How low can the lattice energy of rigid-ion ScMoN₃ be, over all crystal structures?

Ions are modelled as classical hard spheres with central point charges: Sc³⁺ of radius 0.75 Å, Mo⁶⁺ of radius 0.45 Å and N³⁻ of radius 1.45 Å. Two ions that don't overlap have the energy Z_i Z_j/r, with r in Å, so the unit is e²/(4πε₀ Å), about 14.4 eV. The radii only define a model, which needn't reproduce a real compound. Bound E₀, the infimum of the Ewald energy per formula unit over all periodic arrangements with the composition ScMoN₃, at any density and with any cell.

Bounds are rounded outwards (lower ones down, upper ones up), and the separate crystals' energies up. Gaps come from the printed bounds, as does the final percentage saved, which is rounded up.

Onsager spreads each charge over its ion's surface. By Newton's theorem no pair energy changes, and the total with the self-energies Z²/(2R) is a nonnegative field energy. So E₀ ≥ −(9/0.75 + 36/0.45 + 27/1.45)/2 ≈ −(12 + 80 + 18.6207)/2 ≥ −55.4. Shells of like sign may overlap, since that only lowers their repulsion. So the cations' shells can grow by δ if the anions' shrink by δ. The best δ solves 9/(0.75 + δ)² + 36/(0.45 + δ)² = 27/(1.45 − δ)², and δ = 0.6 gives E₀ ≥ −(9/1.35 + 36/1.05 + 27/0.85)/2 ≈ −(6.6667 + 34.2857 + 31.7647)/2 ≥ −36.36.

The contact distances are Sc–Sc 1.5, Sc–Mo 1.2, Sc–N 2.2, Mo–Mo 0.9, Mo–N 1.9, N–N 2.9, and the radius ratios are 0.52 and 0.31. Each structure type (or its antitype) below has its free parameters tuned within a range and is shrunk until ions touch. Only the nearest shells are listed.
type | N around Sc | N around Mo | touching, to 0.5% | volume (Å³) | E, at most
ilmenite (c/a = 3.09) | 6 at 2.21, 3 at 3.63 | 3 at 1.90, 3 at 2.25 | Sc–N, Mo–N, N–N | 58.3 | −27.88
tilted perovskite (c/a = 2.59) | 3 at 2.20, 6 at 2.90 | 6 at 2.05, 6 at 4.03 | Sc–N, N–N | 61.7 | −27.84
cubic perovskite | 12 at 2.90, 24 at 5.02 | 6 at 2.05, 24 at 4.59 | N–N | 69.0 | −27.16
BaNiO₃ (c/a = 0.8) | 12 at 2.96–2.98, 15 at 5.11–5.12 | 6 at 2.05, 6 at 3.93 | N–N | 73.1 | −25.19
The first is R-3 (hexagonal axes) with a = 5.078 and c/a = 3.085, Mo at (0, 0, 0.353), Sc at (0, 0, 0.165), N at (0.328, −0.005, 0.257). Separate crystals, ScN (rock salt type, −7.149) + MoN₂ (ideal cristobalite type, −21.094), give −28.24, which is lower.
The ilmenite type lies 8.48 above the better smearing bound. No shells overlap in it, so all of that is field energy.

More generally, replace each pair energy by a smooth h_ij(r) that is no larger beyond contact. If the matrix of Fourier transforms ĥ_ij(k) is positive semidefinite, the sum of h over all pairs and self-pairs is a sum of squares over k, so E₀ ≥ −[h_ScSc(0) + h_MoMo(0) + 3h_NN(0)]/2. A semidefinite program takes h_ij as a Gaussian-smoothed pair energy plus a polynomial in r² times a Gaussian, and interval arithmetic verifies it. Its dual is the relaxed optimum, a set of neighbour shells (uncertified, and counted only above 0.02 neighbours) that no crystal need have. Gaps are relative to the best lattice energy found.
method | N touching Sc | N touching Mo | h_ScSc(0), h_MoMo(0), h_NN(0) | lower bound | gap | seconds (per Gaussian width)
ionic radii | – | – | 12.000, 80.000, 6.207 | −55.4 | 96% | –
shifted radii | – | – | 6.667, 34.286, 10.588 | −36.36 | 29% | –
degree 3 | 3.36 | 7.49 | 5.167, 24.780, 10.754 | −31.11 | 10% | 1.5
degree 7 | 3.18 | 6.69 | 5.118, 24.676, 10.226 | −30.24 | 7.1% | 2.4
degree 15 | 3.15 | 6.6 | 5.113, 24.670, 10.184 | −30.17 | 6.8% | 5.0
degree 23 | 3.15 | 6.6 | 5.113, 24.672, 10.183 | −30.17 | 6.8% | 7.9
So −30.17 ≤ E₀ ≤ −28.24.

nearest shells | relaxed optimum | ilmenite type
Sc around Sc | 7.5 at 3.88, 1.25 at 4.69 | 3 at 2.93, 6 at 5.08
Mo around Sc | 1.96 at 3.59, 6.37 at 5.79 | 1 at 2.95, 6 at 3.71–3.74
N around Sc | 3.15 at 2.20, 8.04 at 4.02 | 6 at 2.21, 3 at 3.63
Mo around Mo | 10.2 at 3.31, 3.12 at 4.01 | 3 at 3.00, 1 at 4.61
N around Mo | 6.6 at 1.90, 21.2 at 3.72 | 3 at 1.90, 3 at 2.25
N around N | 12.7 at 2.90, 10.8 at 4.38 | 9 at 2.90–2.98, 3 or more at 3.29–3.31
Without the hard cores between like charges, the bound falls to −32.50, and the optimum has N–N pairs at 2.24.

So forming ScMoN₃ from the separate crystals above can save at most 6.9% of their lattice energy.